Young-diagram inequalities for an SU(4) strip with three sites, one triangle and five squares per cell

For each n ∈ ℤ, the sites aₙ, bₙ and cₙ have four states (colours), P swaps two sites, and

H = Σₙ [P(aₙ, bₙ) + P(bₙ, cₙ) + P(aₙ, cₙ) + P(aₙ, aₙ₊₁) + P(cₙ, cₙ₊₁) + P(cₙ, aₙ₊₂)].

Bound the ground-state energy per cell, e, in exact rationals.

Bounds are rounded outwards (lower ones down, upper ones up), but values after ≈ are rounded to the nearest. The gap and percentages come from the printed bounds.

Averaged over n, let x = ⟨P(aₙ, bₙ) + P(bₙ, cₙ)⟩/2, y = ⟨P(aₙ, cₙ)⟩, z = ⟨P(aₙ, aₙ₊₁) + P(cₙ, cₙ₊₁)⟩/2 and u = ⟨P(cₙ, aₙ₊₂)⟩, so that e = 2x + y + 2z + u. A block here is two groups of sites, with one coupling inside each and one between them. The sum P(A) of all swaps in a group equals Σ(column − row) over the boxes of its Young diagram, which has at most four rows and is written by row lengths. The swaps across are P(A; B) = P(A ∪ B) − P(A) − P(B), and α⊗β → γ gives the diagrams of A, B and A ∪ B. A block's lowest level, averaged over its images under the lattice's symmetries, is a linear inequality on the means, and a linear program combines these.

Single bonds give x ≥ −1, y ≥ −1, z ≥ −1 and u ≥ −1, so e ≥ −2 − 1 − 2 − 1 = −6. Such blocks of three or four gain nothing in x, y, z and u alone.

Blocks of up to five sites:
- 2P(a₁, c₁; b₁) − P(a₁, c₁) is least for [11]⊗[1] → [111], at 2(−3 + 1) − (−1) = −3, tied with [2]⊗[1] → [21], so 4x − y ≥ −3.
- P(a₁, b₁, c₂, a₃; c₁) is least for [211]⊗[1] → [2111], at −5 + 2 = −3, so x + y + z + u ≥ −3 (the last optimum had −4).
- P(a₁, c₂, a₃; c₁, a₂) is least for [21]⊗[11] → [2111], at −5 − 0 + 1 = −4, so 2y + 3z + u ≥ −4 (was −6).
- P(c₁, a₂, a₄; c₂, a₃) is least for [21]⊗[11] → [2111], at −5 − 0 + 1 = −4, so y + 3z + 2u ≥ −4 (was −6).
Then e = (2/5)(4x − y) + (2/5)(x + y + z + u) + (7/15)(2y + 3z + u) + (1/15)(y + 3z + 2u) ≥ −6/5 − 6/5 − 28/15 − 4/15 = −68/15 ≈ −4.5333. An optimal point is x = −14/15, y = −11/15, z = −3/5, u = −11/15.

Blocks of six sites:
- P(c₁, a₂, c₃, a₄; c₂, a₃) is least for [211]⊗[2] → [2211], at −5 + 2 − 1 = −4, tied with [22]⊗[11] → [2211], [22]⊗[2] → [222] and [31]⊗[11] → [3111], so y + 2z + u ≥ −2 (was −8/3).
Then e = 2x + (y + 2z + u) ≥ −2 − 2 = −4. An optimal point is x = −1, y = −1, z = 0, u = −1.

All two-group blocks of up to six among nine consecutive sites (ordered a₁, b₁, c₁, a₂, …), with 16 unknowns, give e ≥ −306/77 ≈ −3.9740 from 8 inequalities, a separate certificate that is not printed.

From above, take products of antisymmetrized blocks. A swap is −1 inside one, and between blocks its mean is the chance of equal colours. Periods of 1, 2, 3 and 4 cells were searched.
- Single sites, repeated every two cells: give colour 1 to a₁, b₂, colour 2 to b₁, a₂, colour 3 to c₁ and colour 4 to c₂. Then x = 0, y = 0, z = 0 and u = 0, so e ≤ 0.
- Pairs, repeated every two cells: antisymmetrize b₁c₁ in colours {1, 2} and b₂c₂ in colours {3, 4}; give colour 1 to a₂ and colour 3 to a₁. Then x = (2×0 − 2×1)/4 = −1/2, y = 0, z = 0 and u = 0, so e ≤ −1.
- Up to four sites, repeated every three cells: antisymmetrize a₁b₁c₁ in colours {1, 2, 3}, a₂b₂c₂ in colours {1, 2, 4} and a₃b₃c₃ in colours {1, 3, 4}. Then x = −1, y = −1, z = 2/9 and u = 2/9, so e ≤ −7/3 ≈ −2.3333.

Numerically, weighted clusters of 8 sites certify e ≥ −3.816 (0.5 s for the best cluster tried), and a matrix-product state of bond dimension 32 certifies e ≤ −2.925 (9 s). The gap between the rational bounds −306/77 (from all two-group blocks) and −7/3 is 1.64, about 37% of the best upper bound's depth below the infinite-temperature energy of 1.5.

The matrix-product state has x = −0.879, y = −0.719, z = −0.143 and u = −0.163 (uncertified).

With coupling J on the u bonds, e = 2x + y + 2z + Ju. Keep to coupled pairs. Other blocks then matter too:
- P(a₁, b₂, c₂, a₃; a₂) is least for [211]⊗[1] → [2111], at −5 + 2 = −3, so x + y + 2z ≥ −3.

J | optimal x, y, z, u | e ≥
0 to 1 | −1, −1, −1/2, 0 | −4
1 to 4 | −1, −1, 0, −1 | −3 − J